A one-dimensional complex A₂BC with contact forces

The real line holds two bosons A of mass 1 and charge −1, one particle B of mass 5 and charge 1 and one particle C of mass 1 and charge 3. H = Σpᵢ²/2mᵢ + Σgᵢⱼδ(xᵢ − xⱼ) over six pairs (ħ = 1), with the charges' products g(AA) = 1, g(AB) = −1, g(AC) = −3 and g(BC) = 3. Is A₂BC stable, and where is the bottom E of its spectrum?

Decimal bounds are rounded outwards (lower ones down, upper ones up). Percentages come from the printed bounds.

A pair of reduced mass μ has the cusp exp(−κ|x|), with κ = −μg: κ(AA) = −1 × 1/2 = −1/2, κ(AB) = 1 × 5/6 = 5/6, κ(AC) = 3 × 1/2 = 3/2 and κ(BC) = −3 × 5/6 = −5/2. So AB is bound at −½ × 5/6 × 1 = −5/12 and AC is bound at −½ × 3/2 × 3 = −9/4.

Hall–Post: the internal kinetic energy is the sum of the pairs' relative ones with weights (mᵢ + mⱼ)/8, and each weight divides that pair's energy. Dropping the AA and BC repulsion leaves E ≥ −2 × (5/12)/(3/4) − 2 × (9/4)/(1/4) = −172/9 ≥ −19.1112.

Barta: E is at least the least Hψ/ψ of any positive ψ. The product ψ of the six cusps cancels every δ, and decays in each gap at the rate a = Σκ of the pairs spanning it. With vᵢ = −∂ᵢ ln ψ/mᵢ, the six orderings up to reflection have
ordering | a | v | Hψ/ψ = −Σ½mv²
AABC | 11/6, 14/3, 1/2 | −11/6, −17/6, 5/6, 1/2 | −121/72 − 289/72 − 125/72 − 1/8 = −68/9
AACB | 11/6, 14/3, −5/6 | −11/6, −17/6, 11/2, −1/6 | −121/72 − 289/72 − 121/8 − 5/72 = −188/9
ABAC | 11/6, −2/3, 1/2 | −11/6, 1/2, −7/6, 1/2 | −121/72 − 5/8 − 49/72 − 1/8 = −28/9
ABCA | 11/6, −2/3, 11/6 | −11/6, 1/2, −5/2, 11/6 | −121/72 − 5/8 − 25/8 − 121/72 = −64/9
ACAB | 11/6, −2/3, −5/6 | −11/6, 5/2, 1/6, −1/6 | −121/72 − 25/8 − 1/72 − 5/72 = −44/9
BAAC | −5/6, −2/3, 1/2 | 1/6, −1/6, −7/6, 1/2 | −5/72 − 1/72 − 49/72 − 1/8 = −8/9
The least value, in AACB, proves E ≥ −188/9 ≥ −20.8889. The rate between B and A₂C is −5/6, so ψ is not normalizable and is no trial state.

The v need not be a gradient. Squaring ∂ᵢ + mᵢvᵢ proves E ≥ −max Σ½mv² whenever the separation speeds of two neighbours, before and after their exchange, add up to at least −2g: −2 for AA, 2 for AB, 6 for AC and −6 for BC. The optimum rounds to this, with v reversed and negated in mirror images.
ordering | v | Σ½mv²
AABC | −1.31, −2.31, 0.73, 0 | 4.85835
AACB | −0.74, −1.74, 2.48, 0 | 4.8628
ABAC | −1.9, 0.11, −0.93, 2.27 | 4.84415
ABCA | −2.2, 0.44, −1.4, 1.4 | 4.864
ACAB | −2.65, −0.69, 1.09, 0.45 | 4.8496
BAAC | −0.25, −0.26, −1.26, 2.78 | 4.84805
In AACB, for instance, AA has 2 × (−1) = −2, AC has 4.22 + 1.78 = 6 with ACAB and CB has −2.48 − 0.73 = −3.21 with AABC. Hence E ≥ −4.864.

For an upper bound, let the rate in a gap depend freely on the two groups that it separates: a = 1.4 for A–ABC, 0.01 for B–A₂C, 2.7 for C–A₂B, 2.7 for A₂–BC and 1.4 for AB–AC.
ordering | probability, rounded to sum to 1 | v | Σ½mv² | contacts Σga
AABC | 0.0009 | −1.4, −1.3, 0, 2.7 | 5.470 | 1.4 − 2.7 + 8.1 = 6.8
AACB | 0.2530 | −1.4, −1.3, 2.69, 0.002 | 5.443 | 1.4 − 8.1 + 0.03 = −6.67
ABAC | 0.0018 | −1.4, 0, −1.3, 2.7 | 5.470 | −1.4 − 1.4 − 8.1 = −10.9
ABCA | 0.0035 | −1.4, 0, 0, 1.4 | 1.960 | −1.4 + 4.2 − 4.2 = −1.4
ACAB | 0.4878 | −1.4, 0, 1.39, 0.002 | 1.946 | −4.2 − 4.2 − 0.01 = −8.41
BAAC | 0.2530 | −0.002, −1.39, −1.3, 2.7 | 5.456 | −0.01 + 1.4 − 8.1 = −6.71
The unrounded entries give E ≤ −3.7773, and sums of 3, 8 and 24 such functions, with identical particles told apart and then symmetrized, give −3.8527, −3.8889 and −3.9127 (1.1 s).

Against E ≤ −3.9127, relative gaps are 388% for Hall–Post, 434% for Barta and 24% for the unrounded v, whose bound is −4.8554 (10 ms). Dropping the AA repulsion lowers that to −5.557. Dropping the BC repulsion lowers that to −5.631.

The same bound on the fragments gives thresholds of at least −4.2122 for B + A₂C, −8/3 for AB + AC, at least −2.5622 for A + ABC, at least −0.6156 for C + A₂B and 0 for A₂ + BC. The upper bound is not below the value for B + A₂C, so stability is left open.